Be³⁺ in a spherical cavity with a screening cloud: local-energy bounds

In atomic units, H = −½∇² − 4/r + 9 − 12r² acts in the 3D continuum region r < 0.5, with ψ = 0 at r = 0.5. The terms after the first two are the potential of a uniform cloud of charge −3 that fills the ball. Bound E, the second level with ℓ = 1, from both sides. Levels are counted within that sector.

Bounds, including intermediate ones, are rounded outwards (lower ones down, upper ones up). Gaps and shortfalls come from the printed numbers.

The terms 9 − 12r² are at least 6. Removing the wall at r = 0.5 lowers every level, to the Coulomb level n = 1 + 2 = 3, so E ≥ −4²/(2·3²) + 6 ≥ 5.111. A share 0.13 of the kinetic energy holds −4/r above its level n = 2, −2/0.13. The other 0.87 sees the empty cavity, whose second level exceeds 119.3, so E ≥ 0.87·119.3 − 2/0.13 + 6 ≥ 94.40. The tangent 4/r ≤ (11/32)/r² + 128/11 turns the empty cavity's Bessel order 3/2 into 5/4. That function's second positive zero exceeds 7.372, so E ≥ 7.372²/0.5 − 128/11 + 6 ≥ 103.0.

Put r = ½x and write the radial function as r f(x). On 0 < x < 1,
  Hf = [−2x f″ − 8f′ − (8 − 9x + 3x³)f]/x.
The boundary condition is f(1) = 0. Any such f with one simple node and a bounded local energy e = Hf/f is the second eigenfunction of H − e, with eigenvalue 0, so E lies between the extremes of e. The node is put at x = 13/23. For e to stay finite, f needs f′(0) = −f(0) (the cusp), f″(1) = −4f′(1) and f″(13/23) = −(92/13)f′(13/23).

The simplest choice is f = 3302091 − 3302091x − 23594506x² + 52307154x³ − 38010881x⁴ + 9298233x⁵ = (1 − x)(13 − 23x)(254007 + 449397x − 1019875x² + 404271x³). Then e = (40617359 − 20138107x − 13175064x² + 2290248x³ + 3059625x⁴ − 1212813x⁵)/(254007 + 449397x − 1019875x² + 404271x³), which is least near x = 0.56 and greatest at x = 0, so 100.6 ≤ E ≤ 160.0.

Degree 9 allows:
  f = (1 − x)(13 − 23x)(1352 + 2392x − 1910x² − 4417x³ − 601x⁴ + 8528x⁵ − 6201x⁶ + 1357x⁷) = 17576 − 17576x − 79846x² + 66355x³ + 107269x⁴ + 30909x⁵ − 401444x⁶ + 437021x⁷ − 191475x⁸ + 31211x⁹,
  f′ = −17576 − 159692x + 199065x² + 429076x³ + 154545x⁴ − 2408664x⁵ + 3059147x⁶ − 1531800x⁷ + 280899x⁸,
  f″ = −159692 + 398130x + 1287228x² + 618180x³ − 12043320x⁴ + 18354882x⁵ − 10722600x⁶ + 2247192x⁷,
  x·Hf = 1895712x − 1908196x² − 7309246x³ − 2680949x⁴ + 44313639x⁵ − 57892272x⁶ + 26268629x⁷ − 1369314x⁸ − 768631x⁹ − 1030164x¹⁰ + 574425x¹¹ − 93633x¹²,
  e = (145824 + 257036x − 108454x² − 961317x³ + 938513x⁴ − 153501x⁵ − 64862x⁶ − 13371x⁷ + 18603x⁸ − 4071x⁹)/(1352 + 2392x − 1910x² − 4417x³ − 601x⁴ + 8528x⁵ − 6201x⁶ + 1357x⁷).
Expand both polynomials in x^j(1 − x)^(9 − j):
j | numerator | denominator | ratio
0 | 145824 | 1352 | 107.86
1 | 1569452 | 14560 | 107.79
2 | 7197498 | 65898 | 109.22
3 | 17725729 | 162757 | 108.91
4 | 25660917 | 237091 | 108.23
5 | 22689763 | 210210 | 107.94
6 | 12327266 | 114231 | 107.92
7 | 4005550 | 37195 | 107.69
8 | 717460 | 6650 | 107.89
9 | 54400 | 500 | 108.80
The denominators are positive, so f has no other zero and e is a weighted mean of the ratios. Rows 7 and 2, rounded outwards, prove 107.69 ≤ E ≤ 109.23. Subdivision sharpens that to 107.85 ≤ E ≤ 108.80, with e least near x = 0.005.

The next level in the sector is Δ ≈ 116 higher. Polynomials that share a numerical solution's node, near x = 0.5658, are fitted to flatten e about its energy. Checked exactly, they give:
degree | lower | upper | gap/Δ | seconds
7 | 106.6 | 110.0 | 0.029 | 0.01
9 | 108.18 | 108.33 | 0.0013 | 0.02
11 | 108.2641 | 108.2673 | 2.8e-5 | 0.04
13 | 108.265723 | 108.265773 | 4.3e-7 | 0.04

At E ≈ 108.27 the eigenfunction's series begins 1 − x − 4.56x² + 3.77x³ + 7.50x⁴ − 5.39x⁵, and f/17576 begins 1 − x − 4.54x² + 3.78x³ + 6.10x⁴ + 1.76x⁵. The printed f of degree 9 has ⟨r⟩ ≈ 0.2682, against 0.2680 for the eigenfunction (both uncertified). Its bounds are 0.0082 Δ apart, while its mean energy is only 2.9e-6 Δ below E (from unrounded values). With the node held at 13/23, the fit of degree 13 gives only 107.88 ≤ E ≤ 108.58, a gap of 0.0060 Δ. The comparison bounds fall short of the best upper bound by 0.89 Δ (free atom), 0.12 Δ (shared kinetic energy) and 0.045 Δ (inverse-square tangent).

Local-energy bounds on the same level with ∂ψ/∂r = −σψ at r = 0.5:
σ | lower | upper
0 | 61.15 | 61.16
2 | 65.43 | 65.44
20 | 89.74 | 89.75
∞ (ψ = 0) | 108.26 | 108.27